7 repelling beads joined by 11 springs

Classical beads a to g move in three dimensions. Each of the springs ab, ae, bc, bd, bf, cd, ce, cf, de, df, fg has the energy r²/2, and each of the 21 pairs of beads adds 1/r, r being their distance. Springs can cross. Enclose the lowest energy E₀.

Bounds are rounded outwards (lower ones down, upper ones up), the best c down, and energies in other dimensions up. Gaps come from the printed bounds.

For any w > 0, 1/r ≥ m(w) − wr²/2 with m = (3/2)w^(1/3), and equality at w = 1/r³. Giving each pair a weight w leaves Σ m(w) plus a quadratic form in the positions, with the matrix Ω = L − L(w), where L is the springs' graph Laplacian and L(w) that of the weights. So Ω ⪰ 0 proves E₀ ≥ Σ m(w).

Equal weights. The degrees are 2, 4, 4, 4, 3, 4, 1, and det(λ − L) = λ(λ − 5)(λ⁵ − 17λ⁴ + 107λ³ − 305λ² + 383λ − 161). Its lowest nonzero root, 0.8254, must cover the eigenvalue 7w of L(w), so w = 0.1179 (rounded down) and E₀ ≥ 15.44.

Paths. There are 11, 8, 2 pairs at graph distances D = 1, 2, 3. Try w = c/D³. By Cauchy–Schwarz a pair's r² is at most D times the sum of r² along a shortest path, so it loads each spring there by c/D², shared equally among such paths. The loads, divided by c, are
fg: 1 + 3/4 + 2/9 = 1.9722
ab: 1 + (7/3)/4 + 1/9 = 1.6944
bf: 1 + 2/4 + 1/9 = 1.6111
cf df: 1 + (3/2)/4 + (1/2)/9 = 1.4306
ce de: 1 + (4/3)/4 + (1/2)/9 = 1.3889
ae: 1 + (4/3)/4 = 1.3333
bc bd: 1 + (5/6)/4 = 1.2083
cd: 1
Loads up to 1 keep Ω ⪰ 0, so c ≈ 0.5070. The unrounded c gives m ≈ 1.1961, 0.5981, 0.3987 and E₀ ≥ 18.73. Testing Ω directly allows c = 0.6067, for 19.89.

Free weights. E is convex in the Gram matrix of the beads, so its minimum in 6 dimensions is easy to find, and its unrounded distances give the best w, here rounded down.
pairs | D | r | w | m
ab | 1 | 1.262 | 0.497 | 1.18816
ae | 1 | 1.150 | 0.656 | 1.30334
bc bd | 1 | 1.047 | 0.872 | 1.43306
bf | 1 | 1.188 | 0.597 | 1.26304
cd | 1 | 0.921 | 1.28 | 1.62865
ce de | 1 | 1.160 | 0.64 | 1.29266
cf df | 1 | 1.144 | 0.667 | 1.31059
fg | 1 | 1.287 | 0.469 | 1.16542
ac ad | 2 | 1.766 | 0.181 | 0.84850
af | 2 | 2.405 | 0.0718 | 0.62345
be | 2 | 1.399 | 0.364 | 1.07101
bg | 2 | 2.387 | 0.0735 | 0.62833
cg dg | 2 | 2.349 | 0.0771 | 0.63842
ef | 2 | 2.085 | 0.11 | 0.71871
ag | 3 | 3.645 | 0.0206 | 0.41119
eg | 3 | 3.361 | 0.0263 | 0.44608
Ω has the diagonal 0.393, 0.725, 0.283, 0.283, 0.564, 1.418, 0.256, and exact elimination finds only the positive pivots 0.393, 0.08, 0.06, 0.006, 0.02, 0.004. So E₀ ≥ 21.4938. Weights of 14 digits (<0.01 s) give 21.500340, and with the best of 150 descents in 3D,
21.500340 ≤ E₀ ≤ 21.500341.

Relative to the upper bound, the gap is 28% with equal weights, 13% with paths, 7.5% with the best c and under 0.0001% with free weights. The relaxed optimum spans 3 dimensions (numerically), with Σx² = 8.90, 1.24, 0.424 along its principal axes. The best energies found in 1D (24.7216) and in 2D (21.9819) obey the same bound.